How many s, p, d and f electrons does Bi⁵⁷⁺ have?

Bi⁵⁷⁺ (iron-like bismuth) has 26 electrons and a fixed nucleus, with H = Σᵢ(−½∇ᵢ² − 83/rᵢ) + W (continuum, nonrelativistic, atomic units), where W sums 1/rᵢⱼ over 325 pairs. Let n count the electrons with orbital angular momentum l. Bound ⟨n⟩ in an exact ground state, of energy E.

Bounds are rounded outwards (lower ones down, upper ones up). The gap and percentages come from the printed numbers.

The Hartree–Fock determinant [Ar] 3d⁸ ³F gives E ≤ −17304. So for any number t, a lower bound L on H + tn gives, in the ground state, t⟨n⟩ ≥ L − E ≥ L + 17304. Smearing the 26 electrons to Gaussians of width s lowers their repulsion, and their difference from a screening charge (charges q shaped like exp(−r²/a²)) has a positive Coulomb energy. Dropping that square gives Onsager's inequality W ≥ Σᵢu(rᵢ) − D, with u(r) = maxₛ[Σq erf(r/√(a² + s²))/r − 1/(√(2π)s)] and D = ΣΣqq′/√(π(a² + a′²)). That leaves independent electrons, whose lowest levels we add up. At t = 0, (q, a) = (1.8, 0.018), (7.1, 0.055), (17, 0.15) gives D ≤ 2536.30 (the unrounded sum of self-energies near 71.8, 366, 769 and cross terms near 249, 229, 852). At a few radii, with one term for each Gaussian and the smeared electron's self-energy last, adding the terms as rounded:

r | best s | u(r) | screened charge 83 − ru
0.01 | 0.012 | 88 + 141 + 127 − 33 = 323 | 79.8
0.02 | 0.015 | 70 + 135 + 127 − 27 = 305 | 76.9
0.05 | 0.024 | 35.3 + 108.1 + 121.9 − 16.6 = 248.7 | 70.6
0.1 | 0.040 | 18.0 + 68.3 + 108.4 − 10.0 = 184.7 | 64.5
0.2 | 0.072 | 9.0 + 35.4 + 77.4 − 5.5 = 116.3 | 59.7
0.5 | 0.22 | 3.60 + 14.17 + 33.73 − 1.81 = 49.69 | 58.2

Lower bounds on the filled levels of −½∇² − 83/r + u are 1s² −3137.44, 2s² −641.79, 2p⁶ −625.69, 3s² −242.69, 3p⁶ −235.31, 3d⁸ −221.78, so E ≥ −14984.08 − 2536.30 ≥ −17521. That gap, 217 or 1.3% of the upper bound's size, gets divided by t, so t can't be small, while a large t distorts the atom.

The term tn shifts every level of one l by t, so t > 0 bounds the count from below and t < 0 from above. Each time the screening is refitted and the levels are refilled. An l that the determinant leaves empty is only lowered. The table has the best t of a round series, and, if that gives information, a smaller and a larger one.

l | t | L | count
s | 200 | −16679 | ≥ 3.1
s | 500 | −15479 | ≥ 3.6
s | 1000 | −14433 | ≥ 2.8
s | −70 | −17941 | ≤ 9.1
s | −150 | −18528 | ≤ 8.2
s | −300 | −20755 | ≤ 11.6
p | 50 | −16994 | ≥ 6.2
p | 100 | −16494 | ≥ 8.1
p | 200 | −15833 | ≥ 7.3
p | −50 | −18121 | ≤ 16.4
p | −100 | −18722 | ≤ 14.2
p | −200 | −20613 | ≤ 16.6
d | 50 | −17121 | ≥ 3.6
d | 100 | −16727 | ≥ 5.7
d | 200 | −16685 | ≥ 3.0
d | −50 | −17994 | ≤ 13.8
d | −100 | −18494 | ≤ 11.9
d | −200 | −19957 | ≤ 13.3
f | −50 | −17521 | ≤ 4.4
f | −100 | −17521 | ≤ 2.2
f | −200 | −18613 | ≤ 6.6

With the s levels lowered by 150, (q, a) = (2.4, 0.02), (8, 0.063), (14.9, 0.17) gives D ≤ 2346.56 and, per electron, the lower bounds 1s² −3296.19, 2s² −801.08, 2p⁶ −635.25, 3s² −398.32, 4s² −278.91, 3p⁶ −241.25, 5s² −229.15, 3d⁴ −228.64, so H + tn ≥ −16180.86 − 2346.56 ≥ −18528. Compared with t = 0, the filling has 2 more in 4s and 2 more in 5s, with 4 fewer in 3d. Hence the s count is ≤ (−18528 + 17304)/(−150) ≤ 8.2.

With the d levels raised by 100, (q, a) = (2.2, 0.02), (8.1, 0.061), (15.4, 0.17) gives D ≤ 2398.07 and, per electron, the lower bounds 1s² −3145.00, 2s² −648.62, 2p⁶ −632.70, 3s² −246.52, 3p⁶ −239.40, 4s² −127.71, 3d⁶ −126.62, so H + tn ≥ −14328.02 − 2398.07 ≥ −16727. Compared with t = 0, the filling has 2 more in 4s, with 2 fewer in 3d. Hence the d count is ≥ (−16727 + 17304)/100 ≥ 5.7.

With the f levels lowered by 100, (q, a) = (1.8, 0.018), (7.1, 0.055), (17, 0.15) gives D ≤ 2536.30 and, per electron, the lower bounds 1s² −3137.44, 2s² −641.79, 2p⁶ −625.69, 3s² −242.69, 3p⁶ −235.31, 3d⁸ −221.78, so H + tn ≥ −14984.08 − 2536.30 ≥ −17521. The filling is that of t = 0. Hence the f count is ≤ (−17521 + 17304)/(−100) ≤ 2.2.

Taking the best rows, and that each count lies between 0 and 26:

l | determinant | certified
s | 2 + 2 + 2 | 3.6 to 8.2
p | 6 + 6 | 8.1 to 14.2
d | 8 | 5.7 to 11.9
f | 0 | 0.0 to 2.2

The lower bounds account for 17.4 of the 26 electrons, or 67%. The table shows a positive mean count for s, p and d, and leaves that open for f.